Density-matrix conditions for the 2-vinylallyl anion in the Hubbard model

The neutral parent is C₅H₇, with the SMILES [CH2]C(=C)C=C. Its five carbons, numbered in that order, have one π orbital each, and the four bonds are 1–2–3, 4–5 and 2–4. The Hamiltonian is H = −t Σ hᵢⱼ + U Σ nᵢ↑nᵢ↓, where hᵢⱼ = Σσ (c†ᵢσ cⱼσ + h.c.) hops along a bond. Here t = 1 and U = 1.5, so energies are in units of t.

We bound E₀, the lowest energy of this finite lattice model with six π electrons and any spin, by minimizing ⟨H⟩ under conditions that every two-electron density matrix obeys. The dual solutions are verified in interval arithmetic.

Bounds are rounded outwards (lower ones down, upper ones up). Gaps, gains and their percentages come from the printed numbers.

The Hückel levels are ±1.848, ±0.765 and 0, so six free electrons close a shell below a gap of 0.765. The best determinant found gives E₀ ≤ −2.4357 and a numerical eigenvector of spin 0 over 100 determinants gives E₀ ≤ −2.6585, a correlation energy of 0.2228.

Averaged over spin rotations and the symmetry (1↔3), the one- and two-electron density matrices have 118 distinct entries, which fix ⟨H⟩ and are tied by ⟨Σnᵢ⟩ = 6 and ⟨c†c(Σnᵢ − 6)⟩ = 0. Condition D asks for ⟨A†A⟩ ≥ 0 for every combination A of products cc, which gives blocks of 15 singlet and 10 triplet pairs. Alone, it lets all 15 electron pairs take the ground state of two electrons with the one-body terms divided by 5. That energy is at least −0.5852 for a singlet and −0.5227 for a triplet, so E₀ ≥ 15×(−0.5852) = −8.7780. This puts 5.21 electrons in one orbital.

Q does the same for c†c†, and G for c†c less a constant, with 25 charge and 25 spin operators. T1 and T2 ask for ⟨A†A + AA†⟩ ≥ 0 with A made of ccc or of c†cc, in which three-electron terms cancel; T2 has 125 spin-½ and 50 spin-3/2 operators. Symmetry splits the blocks further.

conditions | largest block | seconds | E₀ ≥ | gap/correlation energy
DQ | 11 | 0.08 | −2.844 | 83%
DG | 17 | 0.1 | −2.7499 | 41%
DQG | 17 | 0.2 | −2.6691 | 4.8%
DQG + T1 | 24 | 0.2 | −2.6615 | 1.3%
DQG + T2 terms within a bond | 22 | 0.2 | −2.6691 | 4.8%
DQG + T2 terms on any two atoms | 43 | 0.3 | −2.6626 | 1.8%
DQG + T1 + T2 | 76 | 0.8 | −2.6588 | 0.13%

The optima found violate the missing conditions by these lowest eigenvalues, for A with a unit vector of coefficients over distinct products of spin orbitals.

optimum | Q (singlet, triplet) | G (charge, spin) | T1 (spin ½, 3/2) | T2 (spin ½, 3/2)
D | −1.9, −1.9 | −3.2, −10 | −2.0, −2.0 | −10, −10
DQ | imposed | −0.051, −0.074 | −0.034, −0.025 | −0.098, −0.083
DG | −0.072, −0.015 | imposed | −0.060, −0.017 | −0.083, −0.024
DQG | imposed | imposed | −0.0037, −0.0016 | −0.0052, −0.0039
DQG + T1 | imposed | imposed | imposed | −0.0016, −0.0017

A most violated T2 operator at the DQG optimum has 6%, 58% and 36% of its weight on one, two and three atoms. Of the 0.0103 that T1 and T2 gain together, T1 alone brings 74% and T2 within bonds 0%. Taking one block out of DQG lowers its unrounded bound by 0.045 for G's spin block, 0.041 for Q's singlets, 0.005 for D's singlets, 0.005 for G's charge block and 0.002 for Q's triplets, and by under 0.001 for D's triplets. Some of the uncertified optimal moments compare with the symmetry-averaged trial state's as follows.

moment | DQ | DQG | all five | trial state
⟨n₁⟩ | 1.397 | 1.410 | 1.414 | 1.414
⟨n₂⟩ | 1.123 | 1.113 | 1.115 | 1.115
⟨n₄⟩ | 1.025 | 1.012 | 1.008 | 1.008
⟨n₅⟩ | 1.059 | 1.055 | 1.050 | 1.049
⟨n₁↑n₁↓⟩ | 0.414 | 0.445 | 0.450 | 0.450
⟨n₂↑n₂↓⟩ | 0.230 | 0.270 | 0.277 | 0.277
⟨n₄↑n₄↓⟩ | 0.157 | 0.186 | 0.187 | 0.187
⟨n₅↑n₅↓⟩ | 0.173 | 0.197 | 0.195 | 0.195
⟨h₁₂⟩ | 1.238 | 1.243 | 1.250 | 1.250
⟨h₂₄⟩ | 0.725 | 0.772 | 0.759 | 0.759
⟨h₄₅⟩ | 1.725 | 1.725 | 1.738 | 1.739
⟨S₁·S₂⟩ | −0.244 | −0.181 | −0.179 | −0.179
⟨S₂·S₄⟩ | −0.091 | −0.080 | −0.069 | −0.069
⟨S₄·S₅⟩ | −0.531 | −0.423 | −0.427 | −0.427
natural occupation 2 | 1.949 | 1.943 | 1.945 | 1.945
natural occupation 3 | 1.937 | 1.937 | 1.944 | 1.945
natural occupation 4 | 0.094 | 0.102 | 0.088 | 0.087
natural occupation 5 | 0.051 | 0.033 | 0.035 | 0.035

As U varies, the first three rungs give these lower bounds.

U | best determinant | trial spin | E₀ ≤ | DQ | DG | DQG | last gap/correlation energy
−4 | −13.870 | 0 | −14.344 | −28.876 | −14.453 | −14.408 | 14%
1 | −3.3619 | 0 | −3.4622 | −3.564 | −3.492 | −3.4662 | 4.0%
2 | −1.545 | 0 | −1.900 | −2.172 | −2.097 | −1.922 | 6.2%
4 | 1.372 | 0 | 0.792 | 0.233 | 0.031 | 0.663 | 22%
8 | 5.998 | 0 | 5.384 | 4.517 | 3.318 | 5.065 | 52%
16 | 14.142 | 0 | 13.753 | 12.672 | 8.773 | 13.293 | 118%